Barta bounds for the 4fφ level of LiH³⁺ at R = 1.5

An electron in ℝ³ has H = −½Δ − 3/r_A − 1/r_B in atomic units, with A and B fixed 1.5 apart. With ξ = (r_A+r_B)/1.5 and η = (r_B−r_A)/1.5, 4fφ is ρ³e^(3iφ)f(ξ)g(η), in cylindrical ρ and φ, where f has no node and g has no node. We enclose its energy E without any integral.

Bounds are rounded outwards (lower ones down, upper ones up). Gaps come from the printed bounds.

The atomic ψ = ρ³e^(3iφ)exp(−(3/4)r_A) has Hψ/ψ = −9/32 − 1/r_B, which has no floor. With both cusps, ρ³e^(3iφ)exp(−(3/4)r_A − (1/4)r_B) has Hψ/ψ = −5/16 − (3/16)cos θ, where AB subtends θ at the electron, so −1/2 ≤ E ≤ −1/8.

For E = −(8/9)p², 2r_Ar_B(H−E) acts on fg as the sum of
X = −(ξ²−1)∂² − 8ξ∂ + p²(ξ²−1) − 6ξ and Y = −(1−η²)∂² + 8η∂ + p²(1−η²) − 3η.
X's lowest eigenvalue α and Y's lowest β grow with p and cancel at 4fφ, so α + β ≥ 0 at some p proves E ≥ −(8/9)p². By Barta's inequality they lie within the ranges of Xf/f and Yg/g for positive trial functions.

From below, take p = 0.743, t = (ξ−1)/(ξ+1) in [0,1), and f = (ξ+1)^(0.04) e^(−0.743ξ)h(t). Then Xf/f has the term (1.486×4.04 − 6)ξ ≥ 0.00344, and the rest is −0.2194 − 0.1216t − [t(1−t)²h″ + (4 − 4.892t − 2.08t²)h′]/h. Put h = exp(∫v dt) with v = 0.02. That makes the rest
−0.2994 − 0.0242t + 0.0424t² − 0.0004t³,
whose turning and end values are −0.2994 at t = 0, −0.3029 at 0.29 and −0.2816 at 1. Adding the ξ term's 0.00344, α ≥ −0.300.
Put g = exp(∫v dη) with v = 0.38 + 0.05η. Then Yg/g = 0.5520 − 3η − 0.5520η² − (1−η²)(0.1944 + 0.038η + 0.0025η²) + 8η(0.38 + 0.05η)
= 0.3576 + 0.002η + 0.0399η² + 0.038η³ + 0.0025η⁴,
whose turning and end values are 0.3600 at η = −1, 0.3634 at −0.72, 0.3576 at −0.03 and 0.4400 at 1. So β ≥ 0.357, α + β ≥ 0.057, and E ≥ −(8/9)(0.743)² ≥ −0.4908. Here and below, coefficients are shown rounded, but each step and value uses the exact ones.

From above, take p = 0.738, and f = (ξ+1)^(0.06) e^(−0.738ξ)h(t). Then Xf/f has the term (1.476×4.06 − 6)ξ ≤ −0.00744, and the rest is −0.3286 − 0.1836t − [t(1−t)²h″ + (4 − 4.832t − 2.12t²)h′]/h. Put h = exp(∫v dt) with v = 0.03. That makes the rest
−0.4486 − 0.0395t + 0.0654t² − 0.0009t³,
whose turning and end values are −0.4486 at t = 0, −0.4546 at 0.30 and −0.4236 at 1. Adding the ξ term's −0.00744, α ≤ −0.431.
Put g = exp(∫v dη) with v = 0.38 + 0.04η. Then Yg/g = 0.5446 − 3η − 0.5446η² − (1−η²)(0.1844 + 0.0304η + 0.0016η²) + 8η(0.38 + 0.04η)
= 0.3602 + 0.0096η − 0.0418η² + 0.0304η³ + 0.0016η⁴,
whose turning and end values are 0.2800 at η = −1, 0.3609 at 0.13, 0.3572 at 0.74 and 0.3600 at 1. So β ≤ 0.361, α + β ≤ −0.07, and E ≤ −(8/9)(0.738)² ≤ −0.4841.

At p = 0.743, α's floor −0.300 becomes −0.338 without the coefficient 0.02. At p = 0.743, β's floor 0.357 becomes −2.60 without the coefficient 0.38 and −0.04 without the coefficient 0.05. Without (ξ+1)^(0.04), Xf/f would fall like −0.056ξ and give no bound.

Tuning p and the polynomials in the two exponents, of the listed degrees in t and η, gives these bounds on E. It starts from a fit to the finite-difference results below. The slack is how far the floors lie under α and β at the true p.
degrees | lower | upper | gap/(−E) | slack under α, β | time
0, 0 | −0.663 | −0.383 | 57% | 0.05, 3 | 2 ms
0, 1 | −0.501 | −0.482 | 3.9% | 0.05, 0.4 | 20 ms
1, 2 | −0.48822 | −0.48766 | 0.11% | 0.0004, 0.004 | 50 ms
1, 3 | −0.48810 | −0.48776 | 0.070% | 0.0004, 5×10⁻⁵ | 50 ms
2, 4 | −0.4880849 | −0.4880824 | 0.00051% | 3×10⁻⁵, 3×10⁻⁶ | 60 ms
3, 6 | −0.488083916 | −0.488083888 | 5.7×10⁻⁶% | <10⁻⁶, <10⁻⁶ | 70 ms

Finite differences, uncertified, give E ≈ −0.488084 and α = −β ≈ −0.3608. At degree 2, the best Yg/g touches its floor at −1.00 (weight 0.09) and 0.19 (weight 0.91), the weights being the Lagrange multipliers of the search for the highest floor. As a distribution these have ⟨η⟩ = 0.08 and ⟨η²⟩ = 0.12, against the true 0.08 and 0.12.